Closed-form bounds for 1,8-naphthoquinodimethane in the Hubbard model

The molecule is C₁₂H₁₀, with the SMILES [CH2]c1cccc2cccc([CH2])c12. Its 12 carbons, numbered in that order, have one π orbital each, and the 13 bonds are 1–2–…–11, 2–12, 6–12 and 10–12. The Hamiltonian is H = −t Σ hᵢⱼ + U Σ nᵢ↑nᵢ↓, where hᵢⱼ = Σσ (c†ᵢσ cⱼσ + h.c.) hops along a bond. Here t = 1 and U = 2.4, so energies are in units of t.

We bracket E₀, the lowest energy of this finite lattice model with 12 π electrons, from the bond graph and its spectrum. Working figures are rounded, while bounds come from interval arithmetic.

Bounds are rounded outwards (lower ones down, upper ones up), and working figures to the nearest. Gaps and percentages come from the printed bounds.

The graph is bipartite, with the seven atoms 1, 3, 5, 7, 9, 11 and 12 on one sublattice and five on the other, so by Lieb's theorem the ground state has spin 1. Its adjacency matrix A has two zero eigenvalues, and the others are ±x, where y = x² solves y⁵ − 13y⁴ + 60y³ − 124y² + 115y − 39 = 0. So x = 2.3942, 1.7321, 1.5060 and 1 (twice). Dropping the repulsion gives E₀ ≥ −2Σx ≥ −15.265.

At half filling the repulsion equals 1.2Σ(nᵢ − 1)². Give each atom all of its repulsion and half of each hop. Its d neighbours act as one orbital with hopping √d/2, so that star's lowest energy is 0.6 − √(0.36 + d). With two of degree 1, six of degree 2 and four of degree 3, E₀ ≥ −2×0.5662 − 6×0.9363 − 4×1.2331 = −11.6826.

Langer and Mattis's bound splits H − 7.2 by spin, into two copies of Tσ + 0.6Σsᵢ(nᵢσ − ½), where Tσ is one spin's hopping and sᵢ = 2nᵢ,−σ − 1 = ±1 is conserved. With s the diagonal matrix of those signs, each is at least −½tr√(A² + 0.36 − 0.6(As + sA)). Changing sign on one sublattice reverses only the last term, so by concavity it can be dropped:
E₀ ≥ 7.2 − tr√(A² + 0.36) ≈ 7.2 − 2(2.4682 + 1.8331 + 1.6211 + 2×1.1662) − 2×0.6 = −10.5096, and the certified bound is E₀ ≥ −10.510.

Counting closed walks avoids the eigenvalues. From tr A² = 26, Jensen's inequality gives E₀ ≥ 7.2 − 12√(13/6 + 0.36) ≥ −11.875. The graph has 13 bonds, 18 two-bond paths, 24 three-bond paths, four three-armed stars and two 6-cycles, so tr A⁴ = 2×13 + 4×18 = 98 and tr A⁶ = 2×13 + 12×18 + 6×24 + 12×4 + 12×2 = 458. The Gauss rule with these moments of y = x² has nodes at the roots of 125y² − 737y + 576, 0.9274 and 4.9686, with weights 8.3201 and 3.6799. It can only overestimate √(y + 0.36), whose fourth derivative is negative, so E₀ ≥ −10.735, which recovers 84% of the 1.365 that Jensen lost.

For upper bounds, let the two spins fill the negative levels of −A with opposite staggered potentials ±Δ. At Δ = 0.6, with ω = √(x² + Δ²), each eigenvalue ±x contributes −x²/ω to the hopping energy and Δ/ω to the total staggered moment.

x | eigenvalues | ω | x²/ω | Δ/ω
2.3942 | 2 | 2.4682 | 2.3224 | 0.2431
1.7321 | 2 | 1.8331 | 1.6367 | 0.3273
1.5060 | 2 | 1.6211 | 1.3991 | 0.3701
1.0000 | 4 | 1.1662 | 0.8575 | 0.5145
0.0000 | 2 | 0.6000 | 0.0000 | 1.0000

The hopping energy is −14.1464, and the moment per atom is m = 0.49492. Each atom's double occupancy is (1 − mᵢ²)/4, and uneven moments only lower the total, so this spin-density wave's repulsion is at most 7.2(1 − m²) ≈ 5.4364, and E₀ ≤ −8.709. A self-consistent unrestricted determinant reaches −8.832, with |n↑ − n↓| = 0.76 (1, 11), 0.45 (3, 5, 7, 9), 0.37 (4, 8), 0.36 (12), 0.33 (2, 10) and 0.28 (6) on the atoms in brackets.

A product of singlets puts the six-electron ground state on the hexagon {2, 3, 4, 5, 6, 12} (at most −4.9928) and the two-electron one on 8–9 and 10–11 (1.2 − √5.44 = −1.1324 each), and leaves one electron on each of atoms 1 and 7. The other five bonds average to zero, so E₀ ≤ −7.257.

With the unrestricted determinant, −10.510 ≤ E₀ ≤ −8.832, a gap of 19% of that state's binding energy from separate atoms. The ground state is also a trial state at any other U′, with energy E₀ + (U′ − 2.4)D, where D = Σ⟨nᵢ↑nᵢ↓⟩. Langer and Mattis's bound is −15.265 at U′ = 0 and −6.036 at U′ = 7, so (−6.036 + 8.832)/4.6 ≤ D ≤ (−8.832 + 15.265)/2.4. The mean double occupancy D/12 therefore lies between 0.050 and 0.224.